Raising a lower bound with cutting planes, one fixed square at a time: 8 electrons in 5 orbitals of the nitrate ion with the three bonds at N each 16° out of plane

The nitrate ion (NO₃⁻, SMILES O=[N+]([O-])[O-], with its heavy atoms numbered from the left), with the three bonds at N each 16° out of plane. Bond lengths in Å: O1–N, N–O3, N–O4 1.24. We keep 8 electrons in 5 localized RHF/6-31G* orbitals, and freeze the other 24. Filled in the mean field: 1 = π(O1–N), 2 = π(N–O4), 3 = pz(O4), 4 = p(O1). Empty: 5 = p(O1) − py(N) + p(O3) + p(O4).

Let a_p and b_p remove an up and a down electron from orbital p, and E_pq = a_p†a_q + b_p†b_q. Then H = Σ h_pq E_pq + ½ Σ (pq|rs) (E_pq E_rs − δ_qr E_ps) is defined by these rounded integrals, with h_pq = h_qp and (pq|rs) = (qp|rs) = (rs|pq). Any others are set to zero. That can drop small repulsion integrals, apart from their mean field, which we add to h. With that and the rounding, this H is only a model of the active space. Energies are in millihartree.
h11 = −3342, h22 = −3342, h33 = −3344, h44 = −3344, h55 = −2707, h12 = −29, h13 = −4, h14 = 3, h15 = −151, h23 = 3, h24 = −4, h25 = −151, h34 = −18
(11|11) = 648, (11|22) = 307, (11|33) = 279, (11|44) = 628, (11|55) = 447, (22|22) = 648, (22|33) = 628, (22|44) = 279, (22|55) = 448, (33|33) = 765, (33|44) = 265, (33|55) = 404, (44|44) = 765, (44|55) = 404, (55|55) = 554
(12|12) = 15, (14|14) = 32, (15|15) = 95, (23|23) = 32, (25|25) = 95, (35|35) = 8, (45|45) = 8
(11|12) = −7, (11|13) = −2, (11|15) = 103, (11|24) = 4, (11|25) = −60, (11|34) = −3, (22|12) = −7, (22|13) = 4, (22|15) = −60, (22|24) = −2, (22|25) = 103, (22|34) = −3, (33|12) = −17, (33|13) = 6, (33|14) = −2, (33|15) = −47, (33|24) = −3, (33|25) = 125, (33|34) = −6, (44|12) = −17, (44|13) = −3, (44|15) = 125, (44|23) = −2, (44|24) = 6, (44|25) = −47, (44|34) = −6, (55|12) = 28, (55|15) = −52, (55|25) = −52
(12|15) = −26, (12|25) = −26, (12|34) = 2, (13|23) = −3, (14|24) = −3, (14|45) = 14, (15|25) = 9, (15|34) = −3, (23|35) = 14, (25|34) = −3

E₀ is the lowest energy of this finite-basis H for 8 electrons with total spin 0. ⟨H⟩ is linear in the moments γ_pq = ⟨E_pq⟩ and Γ(pq|rs) = ⟨E_pq E_rs⟩ − δ_qr γ_ps, the spin-free one- and two-electron reduced density matrices (RDMs). As H is real, we can take the state to be real, with γ_pq = γ_qp and Γ(pq|rs) = Γ(rs|pq) = Γ(qp|sr). Minimizing ⟨H⟩ over all values of the moments that meet a chosen set of necessary conditions is a semidefinite program, and gives a lower bound (the variational 2-RDM method, or bootstrap).

Our operators are the excitations E_pq, the triplet excitations M_pq = √6 b_p†a_q, the singlet pairs S_pq = b_q a_p + b_p a_q, the triplet pairs T_pq = √6 a_q a_p, the hole pairs S† and T†, and c_p = √2 a_p and c†. The square roots only clear fractions. Averaging a state over all directions of its spin leaves γ and Γ unchanged, so we always do so, for trial states too. Then γ and Γ determine the averages of our operators' products. Normal ordering gives
⟨S_pq†S_rs⟩ = Γ(pr|qs) + Γ(ps|qr)
⟨T_pq†T_rs⟩ = Γ(pr|qs) − Γ(ps|qr)
For holes, add 2δ_pq w_rs + 2δ_rs w_pq − δ_ps w_rq − δ_rq w_ps to each Γ(pq|rs), where w = δ − γ.

The N-representability conditions that we impose are:
- Sum rules, two for the number of electrons and one for the total spin: Σ γ_pp = 8, Σ_r Γ(pq|rr) = 7γ_pq and Σ_r Γ(pr|rq) = −2γ_pq.
- Box bounds: 0 ≤ γ_pp ≤ 2, 0 ≤ Γ(pp|qq) ≤ 4, and any other γ is within ±1 and Γ within ±2.
- ⟨A†A⟩ ≥ 0 for each single operator A above.
- The square O†O has ⟨O†O⟩ ≥ 0 for every real combination O of the operators in a chosen basis, so that their moment matrix ⟨A†B⟩ is positive semidefinite. It has a block for each type of operator, and the constant 1 counts as type E. Complete blocks give the P (S, T), Q (S†, T†) and G (E, M) conditions. With only two holes, Q alone would already be exact.

This H is small enough to diagonalize, so we do that first. To make a trial state, we take the main kets of the exact lowest state, and optimize and round their amplitudes. This trial state, which we don't normalize, gives an upper bound. In its kets, pq creates the singlet pair a_p†b_q† + a_q†b_p†, and pp creates a_p†b_p†.
ψ = 50|11 22 33 44⟩ − 4|11 33 44 55⟩ − 4|22 33 44 55⟩ − |11 25 33 44⟩ − |15 22 33 44⟩
Its energy is U ≈ −14547.073, and its correlation energy, counted from its first ket, is 15.1. The orbitals hold 1.99, 1.99, 2.00, 2.00 and 0.03 electrons, each rounded separately. By the gap we mean U minus the lower bound, and by a gain or loss a rise or fall of the lower bound. We also solve with complete blocks beforehand, and use that bound and E₀ to judge our progress and decide when to stop.

We start with these operators in the basis:
Complete blocks: E, M
The bound is then −14554.03.

Instead of enlarging the basis, we now add cutting planes: single conditions ⟨O†O⟩ ≥ 0, in which O has up to 3 terms with fixed coefficients. The most violated cut on a few operators is the lowest eigenvector of their moment matrix at the minimizer. We also try 1 − θ times that matrix plus θ times the trial state's, which favours an O that nearly annihilates ψ. The eigenvectors are scaled and rounded to integers.

If the square averages to −v at the minimizer and to s in ψ, then moving the minimizer a fraction v/(v + s) of the way to ψ satisfies the cut. So its gain has the ceiling gap × v/(v + s). At each step we search all the operators, in the basis or not, for small sets that give a violated cut, and shortlist up to ten by cheap estimates that use ψ. We make their cuts for θ = 0, 0.5, 0.8 and 0.95, and discard any that the minimizer satisfies. We try the rest by solving again, and keep the best. Those that we show or work through are picked afterwards: the winner, and a random sample that favours cuts from the same set. Choices are made before rounding, and ties or very near ties are broken arbitrarily. Gains, losses and computed bounds follow from the rounded gaps, so a very small gain or loss shows as zero. Moments, matrix entries, weights and other diagnostics are each rounded from unrounded values, so they can disagree in the last digits, or show as zero when small. Numbers are computed in floating point unless they are called proved. Proved bounds are rounded outwards, and the windows between them come from the printed numbers, as do percentages. By the minimizer we mean the optimal moments, taken near their analytic centre if they aren't unique.

The dual solution is a certificate: it writes ⟨H⟩ as the bound plus nonnegative terms, such as weighted squares. A term's slack is its value in ψ, so the slacks add up to the gap and show where the bound, or ψ, falls short. In a tight certificate, an operator's square can therefore have a large weight only if the operator nearly annihilates ψ. A certificate's split into squares isn't unique, so squares that we quote in different places can come from different splits.

Step 1. The gap is 6.96. We try 16 cuts, and show 5.
Slack in each block or other part of the certificate, leaving out any that rounds to zero: E 4.9, M 2.1.
The minimizer has γ55 = 0.061 (0.027 in ψ). For A = T15† and B = T25†,
⟨A†A⟩ = 6 − 3γ11 − 3γ55 + Γ(11|55) − Γ(15|51) = 0
⟨A†B⟩ = −3γ12 + Γ(12|55) − Γ(15|52) = −0.026, ⟨B†B⟩ = 6 − 3γ22 − 3γ55 + Γ(22|55) − Γ(25|52) = 0
In ψ, these entries are 0; 0, 0.
θ | O | ⟨O†O⟩ | in ψ | ceiling | gain
0 | A + B | −0.052 | 0 | 7.0 | 0.77
0.8 | 6 S11† + 6 S22† + S55† | −6.4 | 0.01 | 6.9 | 5.49
0.8 | 11 S11† + S55† | −5.5 | 0.06 | 6.9 | 4.64
0.95 | 12 S22† + 6 S33† + S55† | −10 | <0.1 | 7.0 | 2.62
0.5 | 9 S22† + S55† | −3.8 | 0.31 | 6.4 | 3.85
We keep the square of 6 S11† + 6 S22† + S55†. To see why S11† and S55† go together, note that S11†|22 33 44 55⟩ = S55†|11 22 33 44⟩. These kets have amplitudes −4 and 50 in ψ, so they cancel in S11† + 0.08 S55†. Its square averages to 0 in ψ, against 0.025 for S11† alone.

Step 2. The gap is 1.467. We try 15 cuts, and show 5.
Terms with most slack, taking at most one from each block: the square of E22 + 0.99 E11 − 0.91 E15 − 4.02 + … with weight 66 has 0.33; the square of M35 − 0.89 M45 + 0.24 M31 − 0.2 M42 + … with weight 15 has 0.25.
The minimizer has γ55 = 0.038 (0.027 in ψ) and γ12 = 0.003 (−0.001 in ψ; coefficient −58 in ⟨H⟩, counting every term with this moment). For A = T15† and B = T25†,
⟨A†A⟩ = 6 − 3γ11 − 3γ55 + Γ(11|55) − Γ(15|51) = 0
⟨A†B⟩ = −3γ12 + Γ(12|55) − Γ(15|52) = −0.015, ⟨B†B⟩ = 6 − 3γ22 − 3γ55 + Γ(22|55) − Γ(25|52) = 0
In ψ, these entries are 0; 0, 0.
θ | O | ⟨O†O⟩ | in ψ | ceiling | gain
0 | A + B | −0.030 | 0 | 1.47 | 0.749
0.5 | 2 S15† + 2 S25† + S22† | −0.050 | 0 | 1.47 | 0.712
0.95 | 4 S25† + 4 S33† + S22† | −0.29 | 0 | 1.47 | 0.255
0.95 | 12 S22† + 12 S33† + S55† | −7.6 | 0.01 | 1.47 | 0.545
0.8 | T14† − T24† | −0.015 | 0 | 1.47 | 0.402
We keep the square of T15† + T25†.

Step 3. The gap is 0.718. We try 14 cuts, and show 4.
Slack by part: E 0.37, M 0.34, cuts 0.01.
The minimizer has Γ(12|12) = 0.01284 (0.01262 in ψ; coefficient 15 in ⟨H⟩). For A = S11† and B = S22†,
⟨A†A⟩ = 4 − 4γ11 + 2Γ(11|11) = 0.0229
⟨A†B⟩ = 2Γ(12|12) = 0.0257, ⟨B†B⟩ = 4 − 4γ22 + 2Γ(22|22) = 0.0230
In ψ, these entries are 0.0252; 0.0252, 0.0252.
θ | O | ⟨O†O⟩ | in ψ | ceiling | gain
0 | A − B | −0.0055 | 0 | 0.72 | 0.172
0.95 | 12 S11† + 12 S44† + S55† | −4.8 | 0.01 | 0.72 | 0.274
0.8 | 11 S22† + 11 S33† + S55† | −4.1 | 0.06 | 0.71 | 0.277
0.8 | T12† − T15† + T25† | −0.0071 | 0 | 0.72 | 0.183
We keep the square of 11 S22† + 11 S33† + S55†. Note that S22†|11 33 44 55⟩ = S55†|11 22 33 44⟩. These kets have amplitudes −4 and 50 in ψ, so they cancel in S22† + 0.08 S55†. Its square averages to 0 in ψ, against 0.025 for S22† alone.

Step 4. The gap is 0.441. We try 18 cuts, and show 7.
Slack by part: E 0.194, M 0.227, cuts 0.020.
The minimizer has Γ(14|14) = −0.004 (0.000 in ψ; coefficient 32 in ⟨H⟩). For A = S44† and B = S11†,
⟨A†A⟩ = 4 − 4γ44 + 2Γ(44|44) = 0
⟨A†B⟩ = 2Γ(14|14) = −0.00706, ⟨B†B⟩ = 4 − 4γ11 + 2Γ(11|11) = 0.0235
In ψ, these entries are 0; 0, 0.025.
θ | O | ⟨O†O⟩ | in ψ | ceiling | gain
0 | 3A + B | −0.019 | 0.025 | 0.190 | 0.030
0.5 | 6A + B | −0.061 | 0.025 | 0.31 | 0.061
0.8 | 13A + B | −0.16 | 0.025 | 0.38 | 0.066
0.95 | 40A + B | −0.54 | 0.025 | 0.42 | 0.020
0.95 | 4 S15† + 4 S44† + S11† | −0.17 | 0 | 0.44 | 0.128
0.95 | 12 S11† + 12 S44† + S55† | −4.1 | 0.01 | 0.44 | 0.224
0 | 39 S44† + S55† | −2.6 | 3.9 | 0.176 | 0.043
We keep the square of 12 S11† + 12 S44† + S55†. Since S44† puts an electron into the nearly full p(O1), it nearly annihilates ψ, and its square averages to about 0 there.

Step 5. The gap is 0.217. We try 9 cuts, and show 3.
Slack by part: E 0.081, M 0.117, cuts 0.019.
Terms with most slack: the square of M41 − 0.87 M45 − 0.2 M32 − 0.17 M42 + … with weight 30 has 0.05; the square of E25 + 0.99 E15 − 0.47 E55 + 1.79 + … with weight 94 has 0.038.
For A = S11† and B = S22†,
⟨A†A⟩ = 4 − 4γ11 + 2Γ(11|11) = 0.0231
⟨A†B⟩ = 2Γ(12|12) = 0.02360, ⟨B†B⟩ = 4 − 4γ22 + 2Γ(22|22) = 0.0228
In ψ, these entries are 0.02524; 0.02524, 0.02524.
θ | O | ⟨O†O⟩ | in ψ | ceiling | gain
0 | A − B | −0.0013 | 0 | 0.217 | 0.031
0.5 | S11† − S22† + S33† | −0.0085 | 0 | 0.217 | 0.019
0.5 | 11 S22† + 11 S44† + S55† | −1.0 | 0.06 | 0.205 | 0.018
We keep the square of S11† − S22†. Since S22† puts an electron into the nearly full π(N–O4), it nearly annihilates ψ, and its square averages to only 0.025 there.

With 5 cuts, the bound is −14547.259 and the gap is 0.186. We stop here, because the gap meets our target of 0.186. We did try 11 more cuts, which would have gained up to 0.015, but we leave them out. These are the cuts' weights in the final certificate, and what each is now worth:
step | gain when added | weight now | loss if removed now
1 | 5.49 | 1.8 | 3.57
2 | 0.749 | 39 | 0.253
3 | 0.277 | 0.14 | 0.161
4 | 0.224 | 0.13 | 0.163
5 | 0.031 | 47 | 0.031
Putting the cuts' terms into the basis instead (7 more operators), so that the solver can choose the coefficients, leaves a gap of 0.125.

For comparison, we can always take the most violated cut that we find, with θ = 0. To offset the factors √6, we divide the violations in blocks M, T and T† by 3 before comparing them. That gives these cuts and gaps: 4 S11† + 4 S22† + S55† → 3.13; 8 S22† + 7 S33† + S55† → 2.671; 7 S11† + 7 S22† + S55† → 1.098; 8 S44† + 7 S11† + S55† → 0.719; S15† + S44† → 0.678. After as many cuts, the search above had 0.186.

Completing every block, which gives all of P, Q and G, would leave a gap of 0.105. Adding the T1 and T2 conditions as well, ⟨O†O + OO†⟩ ≥ 0 for every cubic O, would leave 0.105.

The sum-of-squares certificate for the conditions that we chose, rounded to rational numbers and verified in exact arithmetic, proves E₀ ≥ −14547.259.

With the trial state, we have proved −14547.259 ≤ E₀ ≤ −14547.073, a window of 0.186, or 1.2% of ψ's correlation energy. Our earlier diagonalization gave E₀ ≈ −14547.178, so the lower bound is off by 0.081 and the upper by 0.105.